Rydberg blockade on a 29-site patch of the honeycomb lattice, at detuning Δ = 1.5

29 atoms sit on a triangular grid of spacing 1 (dots are empty):
   .   .   1   .   .   .
 .   2   .   3   4   .   .
   .   5   6   .   7   8
 9  10   .  11  12   .  13
   .  14  15   .  16  17
18  19   .  20  21   .  22
   .  23  24   .  25  26
 .  27   .  28  29   .   .
A radius of 1.9 blockades 95 pairs. No such pair may be doubly excited. In units of half the Rabi frequency, H = −Σ σˣᵢ − Δk on the allowed configurations, where k counts excited atoms and Δ = 1.5. Bound the lowest energy E₀.

Bounds, including those on Hψ/ψ, ⟨k⟩ and the cliques' levels, are rounded outwards (lower ones down, upper ones up). Widths come from the printed bounds.

Keeping the blockade only inside the cliques {1,3}, {2,5,6,10}, {4,7,8,12}, {9,18}, {11,14,15,20}, {13,16,17,22}, {19,23,24,27}, {21,25,26,29}, {28} enlarges the space, which can only lower the energy. Each clique is then a superatom whose drive grows as √size, with lowest level −(1.5 + √(2.25 + 4×4))/2 > −2.887, −(1.5 + √(2.25 + 4×2))/2 > −2.351 and −(1.5 + √(2.25 + 4×1))/2 = −2, so E₀ ≥ −6×2.887 − 2×2.351 − 2 = −24.024.

Off-diagonal elements are ≤ 0, so E₀ ≥ min Hψ/ψ for any ψ > 0 (Barta). The N(k) configurations with k excitations leave at most F(k) atoms free to be excited. Take ψ = 0.83ᵏ. Then Hψ/ψ (last column) is lowest for an excited set that leaves the most free:
k | N | such a set | its free atoms | F | −k/0.83 − 1.5k − 0.83F ≥
0 | 1 | {} | {1…29} | 29 | −24.07
1 | 29 | {27} | {1…18,20,21,22,25,26,28,29} | 25 | −23.46
2 | 311 | {18,27} | {1…8,10,11,12,13,15,16,17,20,21,22,25,26,28,29} | 22 | −23.67
3 | 1578 | {18,27,28} | {1…8,10,11,12,13,15,16,17,21,22,26} | 18 | −23.06
4 | 4045 | {1,5,18,27} | {7,8,12,13,15,16,17,20,21,22,25,26,28,29} | 14 | −22.44
5 | 5268 | {1,5,15,18,27} | {7,8,13,16,17,22,25,26,28,29} | 10 | −21.83
6 | 3418 | {1,5,15,18,27,28} | {7,8,13,16,17,22,26} | 7 | −22.04
7 | 1050 | {1,5,15,18,26,27,28} | {7,8,13,16} | 4 | −22.26
8 | 131 | {2,3,8,15,16,26,27,28} | {9,18} | 2 | −23.3
9 | 4 | {1,5,8,15,16,18,26,27,28} | {} | 0 | −24.35
So this ψ gives E₀ ≥ −24.35. From above, ψ = 1ᵏ weights the rows by N×1ᵏ ≈ 1, 29, 311, 1578, 4045, 5268, 3418, 1050, 131, 4. The unrounded weights give ⟨k⟩ ≥ 4.852, so E₀ ≤ −(1.5 + 2/1)⟨k⟩ ≤ −16.98.

Now let ψ be any function of k. Barta gives E₀ ≥ −22.29 if every ratio r(k) = ψ(k+1)/ψ(k) has F(k)r(k) ≤ 22.29 − 1.5k − k/r(k−1). Rounding each down:
  r(0) = 22.29/29 → 0.768
  r(1) = (22.29 − 1.5 − 1/0.768)/25 → 0.779
  r(2) = (22.29 − 3 − 2/0.779)/22 → 0.76
  r(3) = (22.29 − 4.5 − 3/0.76)/18 → 0.769
  r(4) = (22.29 − 6 − 4/0.769)/14 → 0.792
  r(5) = (22.29 − 7.5 − 5/0.792)/10 → 0.847
  r(6) = (22.29 − 9 − 6/0.847)/7 → 0.886
  r(7) = (22.29 − 10.5 − 7/0.886)/4 → 0.972
  r(8) = (22.29 − 12 − 8/0.972)/2 → 1.029
and finally 22.29 − 13.5 − 9/1.029 ≈ 0.044 ≥ 0. This is a tridiagonal eigenproblem with squared off-diagonals (k+1)F(k) = 29, 50, 66, 72, 70, 60, 49, 32, 18. Rayleigh's upper bound replaces F(k) by its mean (k+1)N(k+1)/N(k), giving 29, 2²×311/29 ≈ 42.9, 3²×1578/311 ≈ 45.7, 4²×4045/1578 ≈ 41.0, 5²×5268/4045 ≈ 32.6, 6²×3418/5268 ≈ 23.4, 7²×1050/3418 ≈ 15.1, 8²×131/1050 ≈ 7.98, 9²×4/131 ≈ 2.47.

Barta's and Rayleigh's bounds, each optimized separately, with parameters counted after symmetry and widths relative to the 5.122 that driving provably gains below −13.5:
  ψ(k), from the two tridiagonal eigenvalues (9 parameters): [−22.2859, −17.1749], 99.8%
  a factor per excited atom (29 parameters, 0.4 s): [−22.4889, −18.5471], 77%
  × a function of k (37 parameters, 0.6 s): [−20.9960, −18.5549], 48%
  × a factor per free atom (65 parameters, 2 s): [−19.3382, −18.6038], 14%
  eigenvector (all 15,835 configurations): [−18.6221, −18.6220]

Elsewhere ψ(k) gives [−6.07, −5.43] at Δ = −4, [−15.06, −11.62] at Δ = 0, [−25.36, −20.13] at Δ = 2 and [−180.90, −180.12] at Δ = 20. For large Δ the ends approach −9Δ − 18/Δ and −9Δ − 2.47/Δ.